Effective mass along ∇x from the ground state's density, in a tetragonal lattice with space group P4̄2m

In the infinite continuum, H = −∇² + (∇²√ρ)/√ρ has ground state √ρ, where

ρ = 1 + 0.3 C₁ + 0.15 C₂ + 0.4 C₃
C₁ = cos z
C₂ = cos x + cos y
C₃ = sin x sin y sin z

The coordinates are the phases of the reciprocal basis vectors, in which ∇² = ∂x² + ∂y² + 0.75∂z². For small k along ∇x the lowest band is φ|k|². Bound φ = m/m*, which is also a mean-field condensate's superfluid fraction at this density.

Bounds are rounded outwards (lower ones down, upper ones up). Percentages come from the printed numbers.

For periodic u, the state √ρ exp(iκ(x + u)) has energy κ²J, where J = ⟨ρ|∇(x + u)|²⟩ is a mean over the cell. The best u is exact to order κ², so φ = min J. Subdividing the cell proves 0.39 ≤ ρ ≤ 1.61, so φ ≥ 0.39. By Cauchy–Schwarz, any conserved current also gives a lower bound. A uniform one gives φ ≥ 1/⟨1/ρ⟩ ≥ 0.90, and straight streamlines (Leggett) the mean of each line's harmonic mean, φ ≥ 0.96. At fixed x, ρ averages to 1 + 0.15 cos x, so the best u(x) gives the harmonic mean of that, φ ≤ 0.989.

Any u has a residual r = ∇·ρ∇(x + u), and correcting it would lower J by exactly ⟨r (−∇·ρ∇)⁻¹ r⟩. Replacing ρ there by its extremes puts the minimum between J − R/0.39 and J − R/1.61, where R = ⟨r (−∇²)⁻¹ r⟩. These twelve waves are needed, with −∇²f = tf:

wave | t | mean square
f₁ = sin x | 1 | 1/2
f₂ = cos x sin y sin z | 2.75 | 1/8
f₃ = sin x cos z | 1.75 | 1/4
f₄ = sin y sin z | 1.75 | 1/4
f₅ = sin x cos y | 2 | 1/4
f₆ = sin 2x | 4 | 1/2
f₇ = cos x sin y sin 2z | 5 | 1/8
f₈ = cos 2x sin y sin z | 5.75 | 1/8
f₉ = cos x sin 2y sin z | 5.75 | 1/8
f₁₀ = sin 2x cos 2z | 7 | 1/4
f₁₁ = sin 2x cos 2y | 8 | 1/4
f₁₂ = sin 2x cos 2y cos 2z | 11 | 1/8

∇x·∇C₁ = 0, ∇x·∇C₂ = −f₁ and ∇x·∇C₃ = f₂. So u = 0 has r = −0.15 f₁ + 0.4 f₂ and R = 0.15²×(1/2)/1 + 0.4²×(1/8)/2.75 ≈ 0.018523, giving 0.952 ≤ φ ≤ 0.989, which gains nothing from below. Next vary u in f₁ and f₂.

−∇·(C₁∇f₁) = f₃
−∇·(C₂∇f₁) = f₅ + f₆
−∇·(C₃∇f₁) = −f₈
−∇·(C₁∇f₂) = (7/4) f₇
−∇·(C₂∇f₂) = (7/8) f₄ + (15/8) f₈ + (15/8) f₉
−∇·(C₃∇f₂) = (1/4) f₆ − (7/16) f₁₀ − (1/2) f₁₁ + (11/16) f₁₂

With coefficients c₁ and c₂, J = 1 + 0.15 c₁ − 0.1 c₂ + 0.5 c₁² + 0.34375 c₂². Near its minimum, u = −0.15 f₁ + 0.15 f₂ has J ≈ 0.98148 and
r = −0.0125 f₂ + 0.045 f₃ − 0.0196875 f₄ + 0.0225 f₅ + 0.0075 f₆ − 0.07875 f₇ − 0.1021875 f₈ − 0.0421875 f₉ + 0.02625 f₁₀ + 0.03 f₁₁ − 0.04125 f₁₂.
Then R ≈ 0.000915 (its largest parts being 32% from f₃, 25% from f₈ and 17% from f₇), so 0.9791 ≤ φ ≤ 0.9810. The best u has the symmetry of ∇x·∇ρ, and all such waves up to a cutoff give:

symmetrized waves in u | J ≤ | φ ≥ | φ ≤ | width/(1 − φ) | time
6 with t ≤ 2.75 | 0.98106 | 0.97974 | 0.98074 | 5.1% | 0.9 ms
15 with t ≤ 5 | 0.98088 | 0.97996 | 0.98066 | 3.6% | 0.8 ms
33 with t ≤ 9 | 0.980508 | 0.980431 | 0.980490 | 0.30% | 1 ms
76 with t ≤ 16 | 0.9804753 | 0.9804698 | 0.9804739 | 0.021% | 4 ms
168 with t ≤ 26.75 | 0.98047286 | 0.98047261 | 0.98047280 | 0.00097% | 3 ms

So 1.01991610 ≤ m*/m ≤ 1.01991631. Second order in ρ − 1 gives 1 − 0.018523, which is provably too high, by about 5.1% of 1 − φ. Along ∇z, φ lies in [0.9470, 0.9471], so that direction is heavier.

Changing the modulation gives:

ρ | second order | certified φ
1 + 0.15 C₁ + 0.075 C₂ + 0.2 C₃ | 0.9954 | [0.9953, 0.9954]
1 + 0.15 C₂ + 0.4 C₃ | 0.9815 | [0.9810, 0.9811]
1 + 0.3 C₁ + 0.4 C₃ | 0.9927 | [0.9924, 0.9925]
1 + 0.3 C₁ + 0.15 C₂ | 0.9888 | [0.9882, 0.9883]